Blume–Emery–Griffiths model on the rectangular lattice, with J₁, J₂, J₃, K₁, h and D

The infinite rectangular lattice consists of the integer points (x, y), with metric R² = x² + 2y². Each site has a spin S = 0 or ±1, and H = Σ J SᵢSⱼ + Σ K Sᵢ²Sⱼ² + Σ D Sᵢ² − Σ h Sᵢ, counting each pair once, with couplings labelled by symmetry class.

class | R² | example | pairs per site
1 | 1 | (0,0) to (1,0) | 1
2 | 2 | (0,0) to (0,1) | 1
3 | 3 | (0,0) to (1,1) | 2

Bound the ground-state energy per site, E₀, for (J₁, J₂, J₃, K₁, h, D) = (4, 2, 2, −2, 1, 5), (3, 1, 1, 1, 6, 1), (3, 2, 1, −1, 12, 1), (3, 1, 1, 2, 4, 3), (20, 15, 6, 11, 3, 12), (8, 6, 4, 8, 59, 5) and (4, 3, 4, −2, 21, 8).

With spatial averages M = ⟨S⟩, Q = ⟨S²⟩, C = ⟨SᵢSⱼ⟩ and X = ⟨Sᵢ²Sⱼ²⟩, the energy per site is E = J₁C₁ + J₂C₂ + 2J₃C₃ + K₁X₁ − hM + DQ. An inequality that holds in every state of a small cluster can be averaged over all the cluster's symmetry images. That makes it a linear constraint on these moments in any configuration, periodic or not. Below, a, b, c, … are the values on a cluster's sites, in order, and brackets give the classes of their pairs. Each step adds a constraint that the last optimum violates, and minimizes E again. The steps were picked from a wider search, with the final certificate known.

For (4, 2, 2, −2, 1, 5), E = −M + 5Q + 4C₁ + 2C₂ + 4C₃ − 2X₁. Term by term, E ≥ −13 at the moments (M, Q, C₁, C₂, C₃, X₁) = (1, 0, −1, −1, −1, 1).
On the site a (0,0), the integer N = a has ⟨N⟩ = M and ⟨N²⟩ = Q, so N(N−1) ≥ 0 gives L₁ = −M + Q ≥ 0. It was −1 at the last optimum; now linear programming gives E ≥ −12 at (0, 0, −1, −1, −1, 1).
On (0,0), (1,1) [in class 3], (a+b)(a+b+1) ≥ 0 gives L₂ = M + Q + C₃ ≥ 0. It was −1; now E ≥ −10 at (1/2, 1/2, −1, −1, −1, 1).
On (0,0), (1,0) [in class 1], (a+b)(a+b−1) ≥ 0 gives L₃ = −M + Q + C₁ ≥ 0. It was −1; now E ≥ −7 at (0, 1, −1, −1, −1, 1).
On the right triangle a (0,0), b (1,0), c (0,1) [ab in class 1; ac in 2; bc in 3], (a+2b+c)(a+2b+c−1) ≥ 0 gives L₄ = −2M + 3Q + 2C₁ + C₂ + 2C₃ ≥ 0. It was −2; now E ≥ −9/2 at (−1/2, 1, −1, −1, −1/2, 1).
On the sites of L₄, (a+2b+c)(a+2b+c+1) ≥ 0 gives L₅ = 2M + 3Q + 2C₁ + C₂ + 2C₃ ≥ 0. It was −2; now E ≥ −3 at (0, 1, −1, −1, 0, 1).
The certificate is E + 3 = (5/4)L₄ + (3/4)L₅ + (1 − Q) + 2(1 − X₁), in which no term is negative. From above, a search of periodic cells suggests S = −1 where x ≡ 0 mod 2; otherwise S = +1 (2-site cell). Per cell SᵢSⱼ sums to −2 over 2, 2 over 2 and −4 over 4 pairs, and the moments are (0, 1, −1, 1, −1, 1), so E₀ = −3.
Relative to the ordering energy (a uniformly random configuration’s energy minus this one’s), 22/9 + 3 = 49/9, the gap went 184%, 165%, 129%, 73%, 28%, 0, and dropping one constraint reopens it to 48% (L₄) or 28% (L₅). The simpler choice of S = 0 everywhere has moments (0, 0, 0, 0, 0, 0), so the certificate's nonzero terms are 1 − Q = 1 and 1 − X₁ = 1, and it lies 1 + 2·1 = 3 above the lower bound.

For (3, 1, 1, 1, 6, 1), E = −6M + Q + 3C₁ + C₂ + 2C₃ + X₁. With L₁ to L₅, E ≥ −6 at (1, 1, 0, −1, 0, 0).
On (0,0), (0,1) [in class 2], (a+b)(a+b−1) ≥ 0 gives L₆ = −M + Q + C₂ ≥ 0. It was −1, but (1, 1, 0, 0, −1/2, 0) still reaches −6.
On the sites of L₂, (a+b)(a+b−1) ≥ 0 gives L₇ = −M + Q + C₃ ≥ 0. It was −1/2; now E ≥ −5 at (1, 1, 0, 0, 0, 0).
On the sites of L₃, −a² − b² + a²b² ≥ −1 in all 3² states, so L₈ = 1 − 2Q + X₁ ≥ 0. It was −1; now E ≥ −4 at (1, 1, 0, 0, 0, 1).
On the sites of L₃, −a − b + a² + b² + ab − a²b² ≥ 0 in all 3² states, so L₉ = −2M + 2Q + C₁ − X₁ ≥ 0. It was −1; now E ≥ −14/5 at (2/5, 3/5, −1/5, −1/5, −1/5, 1/5).
On the sites of L₄, −a − 2b − c + 2b² + 2ab + ac + 2bc ≥ −1 in all 3³ states, so L₁₀ = 1 − 4M + 2Q + 2C₁ + C₂ + 2C₃ ≥ 0. It was −2/5; now E ≥ −5/2 at (1/2, 1/2, 0, 0, 0, 0).
On the sites of L₄, −2a − 4b − 3c + 2b² + c² + 3ab + 2ac + 4bc + a²b² ≥ −2 in all 3³ states, so L₁₁ = 2 − 9M + 3Q + 3C₁ + 2C₂ + 4C₃ + X₁ ≥ 0. It was −1; now E ≥ −9/4 at (1/4, 3/4, −1/2, −1/2, 0, 1/2).
The certificate is E + 9/4 = (3/4)L₃ + (5/4)L₈ + (1/2)L₉ + (1/2)L₁₀ + (1/4)L₁₁. Take S = −1 at (0,0); S = 0 at (0,1); otherwise S = +1, with periods (2,0), (0,2) (4-site cell). Per cell SᵢSⱼ sums to −2 over 4, 2 over 4 and −4 over 8 pairs, and the moments are (1/4, 3/4, −1/2, 1/2, −1/2, 1/2), so E₀ = −9/4.
Relative to the ordering energy, 10/9 + 9/4 = 121/36, the gap went 112%, 112%, 82%, 52%, 16%, 7.4%, 0, and dropping one constraint reopens it to 5.3% (L₃), 22% (L₈), 7.4% (L₉), 2.5% (L₁₀) or 7.4% (L₁₁). The simpler choice of S = −1 where x ≡ 0 mod 2; otherwise S = +1 (2-site cell) has moments (0, 1, −1, 1, −1, 1), so the certificate's nonzero term is L₁₁ = 1, and it lies (1/4)·1 = 1/4 above the lower bound.

For (3, 2, 1, −1, 12, 1), E = −12M + Q + 3C₁ + 2C₂ + 2C₃ − X₁. With L₁ to L₁₁, E ≥ −9 at (1, 1, 1, 0, 0, 1).
On the sites of L₂, −a − b + ab ≥ −1 in all 3² states, so L₁₂ = 1 − 2M + C₃ ≥ 0. It was −1; now E ≥ −7 at (1, 1, 1, 0, 1, 1).
On the sites of L₆, −a − b + ab ≥ −1 in all 3² states, so L₁₃ = 1 − 2M + C₂ ≥ 0. It was −1; now E ≥ −19/3 at (1/3, 1, −1/3, −1/3, −1/3, 1).
On the rectangle a (0,0), b (1,0), c (0,1), d (1,1) [ab, cd in 1; ac, bd in 2; ad, bc in 3], N = a+b+c+d has ⟨N⟩ = 4M and ⟨N²⟩ = 4Q + 4C₁ + 4C₂ + 4C₃, so (N−1)(N−2) ≥ 0 gives L₁₄ = 1 − 6M + 2Q + 2C₁ + 2C₂ + 2C₃ ≥ 0. It was −1; now E ≥ −6 at (1/2, 1, 0, 0, 0, 1).
The certificate is E + 6 = (4/3)L₈ + (7/3)L₉ + (4/3)L₁₂ + (4/3)L₁₃ + (1/3)L₁₄ + (5/3)(1 − Q). Take S = −1 where 2x + y ≡ 0 mod 4; otherwise S = +1 (4-site cell). Per cell SᵢSⱼ sums to 0 over 4, 0 over 4 and 0 over 8 pairs, which matches the optimum, so E₀ = −6.
Relative to the ordering energy, 2/9 + 6 = 56/9, the gap went 48%, 16%, 5.4%, 0, and dropping one constraint reopens it to 16% (L₈), 32% (L₉), 16% (L₁₂), 16% (L₁₃) or 5.4% (L₁₄). For general couplings the multipliers are (J₁ − 2J₂ − 4J₃ + 3K₁ + h)/3 on L₈, (J₁ − 2J₂ − 4J₃ + h)/3 on L₉, (2J₃ + h − 2J₁ − 2J₂)/3 on L₁₂, (J₂ + h − 2J₁ − 4J₃)/3 on L₁₃, (2J₁ + 2J₂ + 4J₃ − h)/6 on L₁₄ and (2J₁ + 2J₂ + 4J₃ − 6K₁ − h − 3D)/3 on (1 − Q). Varying h alone, the proof holds for 8 ≤ h ≤ 14. Above 14 the structure is beaten by S = +1 everywhere, with moments (1, 1, 1, 1, 1, 1).

For (3, 1, 1, 2, 4, 3), E = −4M + 3Q + 3C₁ + C₂ + 2C₃ + 2X₁. With L₁ to L₁₄, E ≥ −2/3 at (1/6, 1/2, −1/3, 1/6, −1/3, 0).
On the sites of L₃, ab + a²b² ≥ 0 in all 3² states, so L₁₅ = C₁ + X₁ ≥ 0. It was −1/3; now E ≥ −1/4 at (1/4, 1/4, 0, 0, 0, 0).
The certificate is E + 1/4 = (1/2)L₃ + (1/2)L₆ + (3/2)L₇ + (1/4)L₁₄ + 2L₁₅. Take S = +1 where 2x + y ≡ 0 mod 4; otherwise S = 0 (4-site cell). Per cell SᵢSⱼ sums to 0 over 4, 0 over 4 and 0 over 8 pairs, which matches the optimum, so E₀ = −1/4.
Relative to the ordering energy, 26/9 + 1/4 = 113/36, the gap went 13%, 0, and dropping one constraint reopens it to 2.7% (L₆), 8.0% (L₇), 3.3% (L₁₄) or 13% (L₁₅). Dropping just L₃ costs nothing. For general couplings the multipliers are K₁ + h − J₁ − J₂ − 2J₃ on L₁, (2J₁ − 2K₁ − h + D)/2 on L₃, (2J₂ − h + D)/2 on L₆, (4J₃ − h + D)/2 on L₇, (h − D)/4 on L₁₄ and K₁ on L₁₅. Varying D alone, the proof holds for 2 ≤ D ≤ 4. Below 2 the structure is beaten by S = −1 at (0,0); S = 0 at (0,1); otherwise S = +1, with periods (2,0), (0,2) (4-site cell), with moments (1/4, 3/4, −1/2, 1/2, −1/2, 1/2). Above 4 it is beaten by S = 0 everywhere, with moments (0, 0, 0, 0, 0, 0).

For (20, 15, 6, 11, 3, 12), E = −3M + 12Q + 20C₁ + 15C₂ + 12C₃ + 11X₁. With L₁ to L₁₅, E ≥ −31/3 at (−1/9, 8/9, −7/9, −1, 1/18, 7/9).
On the sites of L₁₄, N = a+b+c+d has ⟨N⟩ = 4M and ⟨N²⟩ = 4Q + 4C₁ + 4C₂ + 4C₃, so N(N−1) ≥ 0 gives L₁₆ = −M + Q + C₁ + C₂ + C₃ ≥ 0. It was −13/18; now E ≥ −6 at (−2/5, 3/5, −1/5, −1, 1/5, 1/5).
On the sites of L₁₄, N = a+b+c+d has ⟨N⟩ = 4M and ⟨N²⟩ = 4Q + 4C₁ + 4C₂ + 4C₃, so N(N+1) ≥ 0 gives L₁₇ = M + Q + C₁ + C₂ + C₃ ≥ 0. It was −4/5; now E ≥ −3/2 at (0, 1/2, 0, −1/2, 0, 0).
The certificate is E + 3/2 = 3L₆ + (3/2)L₈ + 8L₁₅ + 6L₁₆ + 6L₁₇ + (3/2)X₁. Take S = −1 at (0,0); S = +1 at (0,1); otherwise S = 0, with periods (2,0), (0,2) (4-site cell). Per cell SᵢSⱼ sums to 0 over 4, −2 over 4 and 0 over 8 pairs, which matches the optimum, so E₀ = −3/2.
Relative to the ordering energy, 116/9 + 3/2 = 259/18, the gap went 61%, 31%, 0, and dropping one constraint reopens it to 10% (L₆), 10% (L₈), 28% (L₁₅), 10% (L₁₆) or 31% (L₁₇). As C₂ = −1/2 + L₆ + (1/2)L₈ − (1/2)L₁₆ + (1/2)L₁₇ − (1/2)X₁, any configuration within ε of E₀ has −1/2 − (1/3)ε ≤ C₂ ≤ −1/2 + (1/3)ε.

For (8, 6, 4, 8, 59, 5), E = −59M + 5Q + 8C₁ + 6C₂ + 8C₃ + 8X₁. With L₁ to L₁₇, E ≥ −105/4 at (5/8, 5/8, 1/4, 1/4, 1/4, 1/4).
On the sites of L₄, (a+b+c−1)(a+b+c−2) ≥ 0 gives L₁₈ = 2 − 9M + 3Q + 2C₁ + 2C₂ + 2C₃ ≥ 0. It was −1/4; now E ≥ −26 at (2/3, 2/3, 1/3, 1/3, 1/3, 1/3).
On the sites of L₁₄, N = a+b+c+d has ⟨N⟩ = 4M and ⟨N²⟩ = 4Q + 4C₁ + 4C₂ + 4C₃, so (N−2)(N−3) ≥ 0 gives L₁₉ = 3 − 10M + 2Q + 2C₁ + 2C₂ + 2C₃ ≥ 0. It was −1/3; now E ≥ −51/2 at (3/4, 3/4, 1/2, 1/2, 1/2, 1/2).
The certificate is E + 51/2 = 18L₁ + 13L₈ + 5L₉ + 5L₁₂ + 3L₁₃ + (3/2)L₁₉. Take S = 0 where 2x + y ≡ 0 mod 4; otherwise S = +1 (4-site cell). Per cell SᵢSⱼ sums to 2 over 4, 2 over 4 and 4 over 8 pairs, which matches the optimum, so E₀ = −51/2.
Relative to the ordering energy, 62/9 + 51/2 = 583/18, the gap went 2.3%, 1.5%, 0, and dropping one constraint reopens it to 28% (L₁), 32% (L₈), 7.7% (L₉), 7.7% (L₁₂), 4.6% (L₁₃) or 1.5% (L₁₉). As C₂ = 1/2 − L₁ − L₈ − L₉ − L₁₂ + (1/2)L₁₉, any configuration within ε of E₀ has 1/2 − (1/5)ε ≤ C₂ ≤ 1/2 + (1/3)ε.

For (4, 3, 4, −2, 21, 8), E = −21M + 8Q + 4C₁ + 3C₂ + 8C₃ − 2X₁. With L₁ to L₁₉, E ≥ −45/8 at (3/8, 5/8, 1/2, −1/4, −1/4, 1).
On the sites of L₃, a² + b² − 2a²b² ≥ 0 in all 3² states, so L₂₀ = Q − X₁ ≥ 0. It was −3/8; now E ≥ −11/2 at (1/2, 1/2, 1/2, 0, 0, 1/2).
The certificate is E + 11/2 = (2/3)L₆ + (4/3)L₇ + (5/3)L₉ + (13/3)L₁₂ + (7/6)L₁₄ + (1/3)L₂₀. Take S = +1 where y ≡ 0 mod 2; otherwise S = 0 (2-site cell). Per cell SᵢSⱼ sums to 1 over 2, 0 over 2 and 0 over 4 pairs, which matches the optimum, so E₀ = −11/2.
Relative to the ordering energy, 40/9 + 11/2 = 179/18, the gap went 1.3%, 0, and dropping one constraint reopens it to 5.0% (L₇), 5.0% (L₉), 15% (L₁₂), 5.0% (L₁₄) or 1.3% (L₂₀). Dropping just L₆ costs nothing. For general couplings the multipliers are (J₂ + K₁ + h + D − 3J₁ − 4J₃)/3 on L₆, (4J₃ + 2K₁ + 2D − J₂ − h)/3 on L₇, (K₁ + h + D − 2J₂ − 4J₃)/3 on L₉, (2h − 3J₁ − J₂ − 2J₃ − K₁ − D)/3 on L₁₂, (3J₁ + 2J₂ + 4J₃ − K₁ − h − D)/6 on L₁₄ and (2J₂ + 4J₃ − 4K₁ − h − D)/3 on L₂₀. Varying h alone, the proof holds for 19 ≤ h ≤ 22.

The searches whose results were kept took 0.4 s.